Zero-point energy of ¹³⁰Te¹⁹F from local energies

The ²Π state of ¹³⁰Te¹⁹F, not rotating and with electron spin ignored, is modelled in cm⁻¹ on the whole line by

H = −3.295 d²/dx² + V, V = 30150y² + 2200y⁴, y = 1 − e⁻ˣ < 1.

Here x = 1.8(r − 1.915) for a bond length r in Å, and the reduced mass 16.574 u gives the kinetic coefficient K = 3.295. V was fitted to CCSD(T)/def2-TZVPP energies from 1.72 to 2.25 Å (rms error 2 cm⁻¹ about its unrounded minimum) and made to keep a single well outside that range; the rounded numbers define H.

Enclose the lowest eigenvalue E₀, and test the spectroscopic formulas for ¹³⁰Te¹⁹F against it. All claims are about this model, not about experiment.

Bounds, including any figure marked "at least", are rounded outwards (lower ones down, upper ones up). Slacks and percentages come from the printed numbers.

Expanding, V = 30150(x² − x³ + 0.6563x⁴ + …). Perturbation theory then gives levels Y₀₀ + ωₑ(v + ½) − ωₑxₑ(v + ½)², with ωₑ = 2√(3.295·30150) = 630.378458, ωₑxₑ = 2.934353 and Dunham's constant Y₀₀ = 0.090162.

A Morse curve D(y − η)² has levels (2v + 1)√(KD)(1 − η) − K(v + ½)². With D = 30170 and η = 0, V minus that curve is about −20y² + 2200y⁴, which is at least −0.046 (lowest at y = −0.067). So

E₀ ≥ √(3.295·30170) − 3.295/4 − 0.046 ≥ 314.42.

For A = d/dx + W(y), H = K A†A + U with U = V − KW² + K(1 − y)dW/dy, so E₀ ≥ min U. A linear W repeats the Morse comparison. A term wy² in W keeps U bounded below for |w| < √(2200/3.295) = 25.8. Take

W = −0.5 + 95.69y,
U ≈ 314.475 − 20.92y² + 2200y⁴.

U has minima 314.425 at y = −0.069 and 314.425 at y = 0.069, so E₀ ≥ 314.42. That is no real gain over the Morse bound. It is still 0.12 under the best upper bound below, 314.5449327. In an uncertified grid solution the discarded K⟨A†A⟩ accounts for 0.00014 cm⁻¹, and the rest is the mean of U above the bound.

From above, take φ = exp(−95.3x − 95.8e⁻ˣ). Integrating by parts, 191.6⟨yⁿ⁺¹⟩ = (1 − n)⟨yⁿ⟩ + n⟨yⁿ⁻¹⟩, so ⟨y⟩ = 0.005219, ⟨y²⟩ = 0.005219206681, ⟨y³⟩ = 2.724×10⁻⁵ and ⟨y⁴⟩ = 8.143601×10⁻⁵. The kinetic energy is 3.295·95.3/2, and

E₀ ≤ ⟨H⟩ ≈ 157.0067500 + 157.3590814 + 0.1791592, at most 314.544991.

The local energy Hφ/φ ≈ 314.837 − 90.32y² + 2200y⁴ has variance σ² = 0.11873. Also V ≥ 30200y² − 1, which puts E₁ above 937.9. Temple's inequality, E₀ ≥ ⟨H⟩ − σ²/(E₁ − ⟨H⟩), then lowers ⟨H⟩ by 0.11873/(937.9 − 314.544991) ≈ 0.0001905, to E₀ ≥ 314.544800.

Now multiply φ by a polynomial F(y). Any positive ψ gives Barta's bound E₀ ≥ min Hψ/ψ, which is the factorization with W = −ψ′/ψ; a linear program chooses F for it. Temple's bound uses the F of lowest energy (Ritz's). Each slack is the distance below 314.5449327, relative to the anharmonic shift |E₀ − ωₑ/2| = 0.644.

degree ≤ | Barta | slack | Temple | slack | Ritz (upper) | time
0 | 313.91 | 99% | 314.544800 | 0.021% | 314.544991 | 100 ms
2 | 314.42 | 19% | 314.54481 | 0.019% | 314.544970 | 400 ms
4 | barely better | – | 314.5449300 | 0.00042% | 314.5449334 | 500 ms
6 | 314.5419 | 0.47% | 314.5449326 | 1.6×10⁻⁵% | 314.5449327 | 800 ms
8 | 314.54479 | 0.022% | 314.5449326 | 1.6×10⁻⁵% | 314.5449327 | 1.2 s

Barta's certificate for degree ≤ 6 is F = 1 + 0.000396y + 0.044792y² + 0.0414y³ − 0.844y⁴ − 0.587y⁵ + 0.345y⁶. Its local energy dips to 314.54195 at y = −0.147, 314.54192 at y = −0.013 and 314.54192 at y = 0.108, while φ has an rms width of 0.072 in y. Sturm's theorem shows that neither F nor (H − 314.5419)(Fφ)/φ has a root with y ≤ 1.

No Barta bound in the table passes Temple's for φ alone. For ¹³⁰Te¹⁹F the best enclosure is 314.5449326 ≤ E₀ ≤ 314.5449327 cm⁻¹. Hence ωₑ/2 = 315.189 is too high by at least 0.64, ωₑ/2 − ωₑxₑ/4 = 314.4556 is too low by at least 0.089 and ωₑ/2 − ωₑxₑ/4 + Y₀₀ = 314.545803 is too high by at least 0.00086.

Gaps and ratios use the printed bounds unless stated. Intermediate decimals and uncertified values are each rounded from full precision, but the tested formulas use the printed constants. The final lower bound is the table's at degree 6, and the worked certificates are lower rungs.